Testing the textbook uncertainty estimate for a Coulomb-plus-quadratic potential in three dimensions

(a) A particle in three dimensions has H = −∇² + V with V = r²/2 − 10/r (ħ²/2m = 1). E₀ is its lowest energy with angular momentum ℓ = 2. The kinetic energy here is at least (49/4)/⟨r²⟩. Let C be the minimum over s > 0 of F = 49/(4s²) + V(s). Prove or refute the claim E₀ ≥ C.
(b) As in (a), with V = r² − 10/r.
(c) As in (a), with V = 2r² − 10/r.

Bounds, including those on C, are rounded outwards (lower ones down, upper ones up). Gaps and percentages come from the rounded numbers as printed.

(a) Writing ψ = r²Yf(r), with Y a spherical harmonic, makes f a radial function in 7 dimensions, with ∇²f = f″ + 6f′/r and weight r⁶.

Jensen's inequality would settle it if V were convex in r², but −10/r is concave in it. Here F = s²/2 − 10/s + 49/(4s²), and
  s²(F + 2/9) = s⁴/2 + 2s²/9 − 10s + 49/4 = (s − 5/3)²(s²/2 + 5s/3 + 79/18) + 19/324 ≥ 0
while F(5/3) = 25/18 − 6 + 441/100 = −181/900 < −0.201. So C is at most that, and at least −2/9 > −0.223.

Take f = φ = r e^(−3r), so that f′/φ = 1/r − 3. Averaging over the normalized φ², ⟨rⁿ⁺¹⟩/⟨rⁿ⟩ = (n + 9)/6, so ⟨1/r²⟩ = 9/14, ⟨1/r⟩ = 3/4 and ⟨r²⟩ = 5/2. Then
  kinetic = ⟨9 − 6/r + 1/r²⟩ = 9 − 9/2 + 9/14 = 36/7
  potential = ⟨r²/2 − 10/r⟩ = 5/4 − 15/2 = −25/4
and E₀ ≤ 36/7 − 25/4 = −31/28 < −1.107. That is less than C, so the claim is false.

A valid lower bound. For real W(r), integrating ‖f′ + Wf‖² by parts gives H = A†A + U, with A = d/dr + W and U = V + div W − W², where div W = W′ + 6W/r (it is enough to treat f that vanish near r = 0). As A†A ≥ 0, E₀ ≥ inf U, and a number lies under U if the difference can be written with no negative term. With W = br + a, U = (1/2 − b²)r² − 2abr + 7b − a² + (6a − 10)/r, and inf U is largest near a = 1.67 and b = 0.354. For W = r/3 + 5/3,
  div W = 7/3 + 10/r and W² = r²/9 + 10r/9 + 25/9
  U = 7r²/18 − 10r/9 − 4/9
  U + 26/21 = 7r²/18 − 10r/9 + 50/63 = (7/18)(r − 10/7)² ≥ 0
so E₀ ≥ −26/21 > −1.239.

So −1.239 ≤ E₀ ≤ −1.107, a gap of 2.6% of the kinetic energy (4.99). Numerically (uncertified) E₀ ≈ −1.1311. On the same scale the lower bound misses it by 2.2%, and the upper by 0.48%. C ≈ −0.2012 lies above the numerical E₀ by 19% of that scale.

(b) Jensen's inequality would settle it if V were convex in r², but −10/r is concave in it. Here F = s² − 10/s + 49/(4s²), and
  s²(F − 1) = s⁴ − s² − 10s + 49/4 = (s − 3/2)²(s² + 3s + 19/4) + (s − 5/4)² ≥ 0
while F(3/2) = 9/4 − 20/3 + 49/9 = 37/36 < 1.028. So C is at most that, and at least 1.

Take f = φ = √r·e^(−3r), so that f′/φ = 1/(2r) − 3. Averaging over the normalized φ², ⟨rⁿ⁺¹⟩/⟨rⁿ⟩ = (n + 8)/6, so ⟨1/r²⟩ = 6/7, ⟨1/r⟩ = 6/7 and ⟨r²⟩ = 2. Then
  kinetic = ⟨9 − 3/r + 1/(4r²)⟩ = 9 − 18/7 + 3/14 = 93/14
  potential = ⟨r² − 10/r⟩ = 2 − 60/7 = −46/7
and E₀ ≤ 93/14 − 46/7 = 1/14 < 0.072. That is less than C, so the claim is false.

A valid lower bound. With W = kr + b + a/r, U = (1 − k²)r² − 2bkr − 2ak − b² + 7k + (−2ab + 6b − 10)/r + (5a − a²)/r², and inf U is largest near a = 0.139, b = 1.30 and k = 0.768. For W = 19r/25 + 131/100 + 11/(80r),
  div W = 133/25 + 393/(50r) + 11/(16r²) and W² = 361r²/625 + 2489r/1250 + 19251/10000 + 1441/(4000r) + 121/(6400r²)
  U = 264r²/625 − 2489r/1250 + 33949/10000 − 10001/(4000r) + 4279/(6400r²)
  r²(U + 3/250) = 264r⁴/625 − 2489r³/1250 + 34069r²/10000 − 10001r/4000 + 4279/6400 = (264/625)(r² − 2489r/1056 + 5/4)² + (81/22000)(r − 55/36)² + 307r²/528000 ≥ 0
so E₀ ≥ −3/250 = −0.012.

So −0.012 ≤ E₀ ≤ 0.072, a gap of 1.4% of the kinetic energy (6.16). Numerically (uncertified) E₀ ≈ 0.0091. On the same scale the lower bound misses it by 0.34%, and the upper by 1.0%. C ≈ 1.0262 lies above the numerical E₀ by 17% of that scale.

(c) Jensen's inequality would settle it if V were convex in r², but −10/r is concave in it. Here F = 2s² − 10/s + 49/(4s²), and
  s²(F − 35/12) = 2s⁴ − 35s²/12 − 10s + 49/4 = 2(s² − 5/3)² + (15/4)(s − 4/3)² + 1/36 ≥ 0
while F(4/3) = 32/9 − 15/2 + 441/64 = 1697/576 < 2.95. So C is at most that, and at least 35/12 > 2.91.

The state f = e^(−a²r²/2) has ⟨rⁿ⁺²⟩/⟨rⁿ⟩ = (n + 7)/(2a²) and ⟨r⟩ = 16/(5√π·a), and kinetic energy 7a²/2. So ⟨H⟩ = 7a²/2 + 7/a² − 32a/(3√π), which has a minimum near a = 1.48, and a = 3/2 gives E₀ ≤ 63/8 + 28/9 − 16/√π = 791/72 − 16/√π < 1.96. That is less than C, so the claim is false.

A valid lower bound. With W = br + a, U = (2 − b²)r² − 2abr + 7b − a² + (6a − 10)/r, and inf U is largest near a = 1.67 and b = 0.898. For W = 7r/8 + 5/3,
  div W = 49/8 + 10/r and W² = 49r²/64 + 35r/12 + 25/9
  U = 79r²/64 − 35r/12 + 241/72
  U − 115/72 = 79r²/64 − 35r/12 + 7/4 = (175/144)(r − 6/5)² + 11r²/576 ≥ 0
so E₀ ≥ 115/72 > 1.59.

So 1.59 ≤ E₀ ≤ 1.96, a gap of 4.7% of the kinetic energy (7.82). Numerically (uncertified) E₀ ≈ 1.808. On the same scale the lower bound misses it by 2.8%, and the upper by 1.9%. C ≈ 2.936 lies above the numerical E₀ by 14% of that scale.